Cutting a C₂₄H₁₈ hydrocarbon with four hexagons into fragments: lower bounds in the Hubbard model

The molecule is C₂₄H₁₈, with the SMILES C=Cc1ccc(C=Cc2cc3ccccc3c3ccccc23)cc1. Its 24 carbons, numbered in that order, have one π orbital each, and the 27 bonds are 1–2–…–22, 23–24, 3–24, 6–23, 9–22, 11–16 and 17–22. The Hamiltonian is H = −Σ tᵢⱼhᵢⱼ + U Σ nᵢ↑nᵢ↓, where hᵢⱼ = Σσ (c†ᵢσ cⱼσ + h.c.) hops along a bond. The hopping tᵢⱼ is 1.1 on 1–2 and 7–8, 0.9 on 2–3, 6–7 and 8–9, and 1 on the other bonds, with U = 4.

We bound E₀, the lowest energy of this finite lattice model with 24 π electrons, using interacting pieces of at most six atoms.

Bounds are rounded outwards (lower ones down, upper ones up), unless marked “about”. Gaps and percentages come from the printed numbers.

From above, the best determinant found, which breaks spin symmetry with |n↑ − n↓| up to 0.84, gives −12.439 and a matrix-product state of bond dimension 300 gives E₀ ≤ −15.431, with a hopping energy of −26.4. For a lower bound, put xᵢ = nᵢ − 1 and qᵢ = xᵢ²/2. Since Σxᵢ = 0, the on-site terms equal 4Σqᵢ. If H is cut into pieces, E₀ is at least the sum of their lowest eigenvalues, each taken over all electron numbers N and spins S (Anderson's bound).

Start with the bonds. Each term is shared equally among those of the 27 pieces that contain it. Like pieces share a row.

piece | how many | N, S | energy ≥
−1.1h₁₂ + 4q₁ + 2q₂ | 1 | 2, 0 | −1.1628
−0.9h₂₃ + 2q₂ + (4/3)q₃ | 3 | 2, 0 | −1.1503
−h₃₄ + (4/3)q₃ + 2q₄ | 10 | 2, 0 | −1.3334
−h₄₅ + 2(q₄ + q₅) | 8 | 2, 0 | −1.2361
−1.1h₇₈ + 2(q₇ + q₈) | 1 | 2, 0 | −1.4167
−h₉,₂₂ + (4/3)(q₉ + q₂₂) | 4 | 2, 0 | −1.4416

So E₀ ≥ −1.1628 − 3×1.1503 − 10×1.3334 − 8×1.2361 − 1.4167 − 4×1.4416 = −35.0196. The pieces' ground states disagree: ⟨q₂⟩ is 0.109 in {1, 2} but 0.145 in {2, 3} (the symmetry-averaged trial state has 0.100). Moving a little of a term to the piece where it contributes the higher energy raises the sum.

The next table tunes the shares, then adds a free-electron piece that spans the whole graph (its minimum is −Σ|one-electron levels|), and then lets overlapping pieces trade terms Sᵢ·Sⱼ, xᵢxⱼ and longer hops that cancel in the sum. A piece that lies inside a larger one is dropped. A linking piece is a bond that those rings miss, with its neighbours if that makes at most six.

pieces | how many | atoms in each | equal | tuned | free piece | trades | gap/hopping energy | seconds
bonds | 27 | 2 | −35.02 | −34.92 | −26.73 | −26.73 | 43% | 4.5
stars (an atom and its neighbours) | 23 | 3–4 | −21.22 | −18.53 | −18.53 | −18.45 | 11% | 8.7
connected triples | 37 | 3 | −23.33 | −20.89 | −20.55 | −20.51 | 19% | 15
hexagons with linking pieces | 8 | 4–6 | −19.43 | −18.20 | −18.08 | −17.84 | 9.1% | 19
connected sets of four | 58 | 4 | −22.91 | −18.09 | −18.09 | −17.45 | 7.6% | 92
bonds with all their neighbours | 26 | 4–6 | −20.87 | −17.69 | −17.69 | −17.01 | 6.0% | 64

For the bonds with all their neighbours, the three steps remove 58%, 0% and 13% of the equal shares' gap. The connected sets of four end above the hexagons with linking pieces, although the latter have up to six atoms. Without the free piece, the tuned bonds do worse than simply dropping U, which gives about −32.89.

Here is a whole certificate on the hexagons with linking pieces, with the shares from the column “free piece” rounded. One piece is left with no terms. A piece's slack is its mean in the trial state less its bound.

piece | copies | N, S | energy ≥ | slack
−1.1h₁₂ − 0.9h₂₃ − 0.3(h₃₄ + h₃,₂₄) + 4(q₁ + q₂) + 2.3q₃ + 0.1(q₄ + q₂₄) | 1 | 5, 1/2 | −1.724 | 0.105
−0.7(h₃₄ + h₃,₂₄) − (h₄₅ + h₂₃,₂₄) − 0.6(h₅₆ + h₆,₂₃) + 1.7q₃ + 3.9(q₄ + q₂₄) + 3.8(q₅ + q₂₃) + 0.8q₆ | 1 | 6, 0 | −2.927 | 0.180
−0.4(h₅₆ + h₆,₂₃) − 0.9h₆₇ − 0.7h₇₈ + 0.2(q₅ + q₂₃) + 3.2q₆ + 3.9q₇ + q₈ | 1 | 5, 1/2 | −1.543 | 0.222
−0.4h₇₈ − 0.9(h₈₉ + h₉,₂₂) − 0.6h₉,₁₀ + 0.1q₇ + 3q₈ + 4.2q₉ + 1.3q₂₂ | 1 | 5, 1/2 | −1.863 | 0.412
−0.4h₉,₁₀ − 0.8h₁₀,₁₁ − 0.5h₁₁,₁₆ − 0.6h₁₆,₁₇ − 0.2h₁₇,₂₂ − 0.2q₉ + 4q₁₀ + 2.3(q₁₁ + q₁₆) + 1.8q₁₇ + 0.3q₂₂ | 1 | 5, 1/2 or 7, 1/2 | −1.572 | 0.639
−0.8(h₁₁,₁₂ + h₁₅,₁₆) − 0.3h₁₁,₁₆ − (h₁₂,₁₃ + h₁₃,₁₄ + h₁₄,₁₅) + 1.7(q₁₁ + q₁₆) + 4(q₁₂ + q₁₃ + q₁₄ + q₁₅) | 1 | 6, 0 | −3.074 | 0.299
−0.8h₁₇,₁₈ − 0.6h₁₇,₂₂ − (h₁₈,₁₉ + h₁₉,₂₀ + h₂₀,₂₁) − 0.9h₂₁,₂₂ + 2.2q₁₇ + 4(q₁₈ + q₁₉ + q₂₀ + q₂₁) + 2.4q₂₂ | 1 | 6, 0 | −3.319 | 0.315
−0.1(h₉,₂₂ + h₂₁,₂₂) − 0.2(h₁₀,₁₁ + h₁₁,₁₂ + h₁₁,₁₆ + h₁₅,₁₆ + h₁₇,₁₈ + h₁₇,₂₂) − 0.4h₁₆,₁₇ | 1 | free | −2.120 | 0.538

So E₀ ≥ −1.724 − 2.927 − 1.543 − 1.863 − 1.572 − 3.074 − 3.319 − 2.120 = −18.142. The slacks add up to 2.710, which is this certificate's gap up to rounding, and 24% of that lies in the piece on {9, 10, 11, 16, 17, 22}. The best entry in the table of all the cuts gives −17.01 ≤ E₀ ≤ −15.431.